A wire network of seven cells at flux 1/8 per square

1 2 ·
3 4 ·
5 6 7

Equal digits mark the unit squares of one cell, and thin wires follow the cells' outlines. With f = 1/8 flux quanta per square, bound the lowest eigenvalue λ of (−i d/ds − a)², where a is the vector potential along a wire and junctions are Kirchhoff. In a superconductor, λ sets the Little–Parks shift of Tc.

Bounds are rounded outwards (lower ones down, upper ones up). Percentages come from the printed bounds.

From the picture's lower left corner, the junctions are at A(1, 3), B(0, 2), C(1, 2), D(2, 2), E(0, 1), F(1, 1), G(2, 1), H(1, 0), I(2, 0). A ring of length P whose flux is δ from an integer costs at least (2πδ/P)². Share out each wire's kinetic energy among rings:

cells enclosed | wires | P | flux | level | share | share×level ≥
5 | EF EH FH | 4 | 1/8 | π²/256 | 1/2 | 0.0192
7 | GI GI′ | 4 | 1/8 | π²/256 | 1/2 | 0.0192
1, 2 | AB AD BC CD | 6 | 1/4 | π²/144 | 1/2 | 0.0342
2, 4 | AC AD CF DG FG | 6 | 1/4 | π²/144 | 1/2 | 0.0342
1, 3, 5, 6 | AB AC BE CF EH FG GI HI | 10 | 1/2 | π²/100 | 1/2 | 0.0493
3, 4, 6, 7 | BC BE CD DG EF FH GI′ HI | 10 | 1/2 | π²/100 | 1/2 | 0.0493

No wire's shares may exceed 1 in all, and each wire collects share×level from every ring through it. The phase θ is for later.

wire | cells beside it | ℓ | θ = 2πf∫x dy | share used | cost per probability
AB | 1 | 2 | 0 | 1 | 0.0342 + 0.0493 = 0.0835
AC | 1, 2 | 1 | −π/4 | 1 | 0.0342 + 0.0493 = 0.0835
AD | 2 | 2 | −π/2 | 1 | 0.0342 + 0.0342 = 0.0684
BC | 1, 3 | 1 | 0 | 1 | 0.0342 + 0.0493 = 0.0835
BE | 3 | 1 | 0 | 1 | 0.0493 + 0.0493 = 0.0986
CD | 2, 4 | 1 | 0 | 1 | 0.0342 + 0.0493 = 0.0835
CF | 3, 4 | 1 | −π/4 | 1 | 0.0342 + 0.0493 = 0.0835
DG | 4 | 1 | −π/2 | 1 | 0.0342 + 0.0493 = 0.0835
EF | 3, 5 | 1 | 0 | 1 | 0.0192 + 0.0493 = 0.0685
EH | 5 | 2 | 0 | 1 | 0.0192 + 0.0493 = 0.0685
FG | 4, 6 | 1 | 0 | 1 | 0.0342 + 0.0493 = 0.0835
FH | 5, 6 | 1 | −π/4 | 1 | 0.0192 + 0.0493 = 0.0685
GI | 6, 7 | 1 | −π/2 | 1 | 0.0192 + 0.0493 = 0.0685
GI′ | 7 | 3 | −3π/4 | 1 | 0.0192 + 0.0493 = 0.0685
HI | 6 | 1 | 0 | 1 | 0.0493 + 0.0493 = 0.0986

The cheapest wire bounds the whole, so λ ≥ 0.0684, set by AD. From above, London's trial state has constant modulus. If its phase winds (0, 0, 0, 0, 0, 0, 0) times around the cells, its loop currents 2πj obey Kirchhoff's equations, with lengths as resistances and winding − flux as the source:

4j₁ − j₂ − j₃ = −1/8
−j₁ + 4j₂ − j₄ = −1/8
−j₁ + 4j₃ − j₄ − j₅ = −1/8
−j₂ − j₃ + 4j₄ − j₆ = −1/8
−j₃ + 4j₅ − j₆ = −1/8
−j₄ − j₅ + 4j₆ − j₇ = −1/8
−j₆ + 4j₇ = −1/8

Thus j ≈ (−0.0725, −0.0729, −0.0919, −0.0942, −0.0760, −0.0871, −0.0530), and Σj×(right side) ≈ 0.06845. Times 4π², over the total length 20, this gives λ ≤ 0.1352. The windings (0, 0, 0, 1, 0, 0, 0) give the next-lowest value, 0.4053.

Solving on each wire gives an exact count. The levels below k² number Σ⌊kℓ/π⌋ plus the negative pivots of the Hermitian matrix with diagonal Σ cot kℓ and off-diagonals −Σexp(iθ)/sin kℓ.

Here every kℓ is below π, so only the pivots count.

k | pivots, A to I | count
0.361 | 4.92, 5.97, 6.91, 4.05, 4.45, 6.19, 4.46, 3.09, 0.0014 | 0
0.3611 | 4.92, 5.97, 6.91, 4.05, 4.45, 6.18, 4.46, 3.08, −0.0023 | 1

The count gives 0.130321 ≤ λ ≤ 0.130394. The rings reach 52% of that upper bound, and London's exceeds it by 3.7%.

The three methods at this and other fields:

flux f | rings' bound, best shares | λ | London's bound | windings
1/12 | 0.0331 | 0.0591 to 0.0592 | 0.0601 | (0, 0, 0, 0, 0, 0, 0)
1/8 | 0.0722 | 0.130321 to 0.130394 | 0.136 | (0, 0, 0, 0, 0, 0, 0)
1/6 | 0.111 | 0.220 to 0.221 | 0.241 | (0, 0, 0, 0, 0, 0, 0)
1/4 | 0.187 | 0.336 to 0.337 | 0.439 | (0, 0, 0, 1, 0, 0, 0)
1/3 | 0.152 | 0.409 to 0.410 | 0.556 | (0, 0, 1, 0, 0, 1, 0)
5/12 | 0.219 | 0.456 to 0.457 | 0.566 | (0, 1, 1, 0, 0, 1, 0)
1/2 | 0.342 | 0.451 to 0.452 | 0.563 | (0, 1, 1, 0, 0, 1, 0)